Densest packings on the breathing pyrochlore lattice that avoid given separations

The infinite breathing pyrochlore lattice has sites (0,0,0), (2,2,0), (2,0,2), (0,2,2), repeated with periods (5,5,0), (5,0,5) and (0,5,5), with metric R² = x² + y² + z². Each site has an occupation n = 0 or 1. Pairs fall into symmetry classes, and no two particles may form a pair of an excluded class.

class | R² | example | pairs per site
1 | 8 | (0,0,0) to (2,2,0) | 3/2
2 | 18 | (−3,−3,0) to (0,0,0) | 3/2
3 | 38 | (0,0,0) to (5,−3,2) | 6
4′ | 50 | (0,0,0) to (5,5,0) | 3
8 | 98 | (−8,5,−3) to (0,0,0) | 6

Bound the greatest density θ of this hard-core gas, over all configurations, when the excluded classes are {2, 3}, {1, 2, 3, 4′} or {1, 2, 3, 4′, 8}.

An inequality that holds in every state of a small cluster can be averaged over all the cluster's symmetry images. That makes it a linear constraint on θ = ⟨n⟩ in any configuration, periodic or not. Below, a, b, c, … are the values on a cluster's sites, in order, and brackets give the classes of their pairs.

Excluding {2, 3}.
On the pair a (−3,−3,0), b (0,0,0) [excluded], ⟨(1−a)(1−b)⟩ = 1 − 2θ ≥ 0. Hence θ ≤ 1/2.
On the equilateral triangle a (−3,0,−3), b (−3,−3,0), c (0,0,0) [all pairs excluded], only one particle fits, so 1 − 3θ ≥ 0. Hence θ ≤ 1/3.
On the regular tetrahedron a (0,−3,−3), b (−3,0,−3), c (−3,−3,0), d (0,0,0) [all pairs excluded], only one particle fits, so 1 − 4θ ≥ 0. Hence θ ≤ 1/4.
With particles only where x + y ≡ 4 mod 5 (4-site cell, space group R3m), θ = 1/4 is attained.

Excluding {1, 2, 3, 4′}.
On a (2,−3,−5), b (5,0,−5), c (2,−5,−3), d (0,−3,−3), e (−3,0,−3), f (7,0,−3), g (5,2,−3), k (2,5,−3), l (5,−5,0), m (−3,−3,0), o (7,−3,0), p (0,0,0), r (2,2,0), s (5,5,0), t (5,−3,2), u (2,0,2), v (0,2,2), w (2,−3,5), β (5,0,5), add these lines, whose means follow the arrows:
  −6(d + g + t) − 7(e + k + m + s + w + β) − 18(p + r + u + v) → −132θ
  dk + dw + eg + gβ + mt + st − (ak + be + cw + fβ + lm + os) → 0, in a further class 6, with R² = 68
  3(es + ew + km + kβ + mβ + sw) + ds + dβ + et + gm + gw + kt − 4(as + bm + cβ + el + fw + ko) → 0, in a further class 8, with R² = 98
Over 173 allowed states the least sum is −18, so 3 − 22θ ≥ 0. Hence θ ≤ 3/22.
With particles only at (5,0,−5), (0,5,−5), (5,−5,0), (0,0,0), (12,2,0), (−5,5,0), (5,7,2), (0,−5,5), (−5,0,5), (−10,5,5), (5,2,7), (−3,10,7), (−5,−5,10), (5,−3,12), with periods (15,15,0), (15,0,15), (0,15,15) (108-site cell, space group Cm), θ = 7/54, which is 2/297 short.

Excluding {1, 2, 3, 4′, 8}.
On a (2,−5,−3), b (0,−3,−3), c (−3,0,−3), d (−3,−3,0), e (0,0,0), f (2,2,0), g (5,5,0), k (5,−3,2), l (2,0,2), m (0,2,2), o (2,−3,5), p (5,0,5), add:
  −(b + c + d + e + f + k + l + m) → −8θ
  bk − gp → 0, in a further class 4, with R² = 50
  dk − ao → 0, in class 6
Over 27 allowed states the least sum is −1, so 1 − 8θ ≥ 0. Hence θ ≤ 1/8.
With particles only where x + y − z ≡ 4 mod 20 (8-site cell, space group R3m), θ = 1/8 is attained.

excluded classes | sites in the largest cluster that the bound uses | upper bound | packing's density | gap relative to that density
{2, 3} | 4 | 1/4 | 1/4 | 0
{1, 2, 3, 4′} | 19 | 3/22 | 7/54 | 5.2%
{1, 2, 3, 4′, 8} | 12 | 1/8 | 1/8 | 0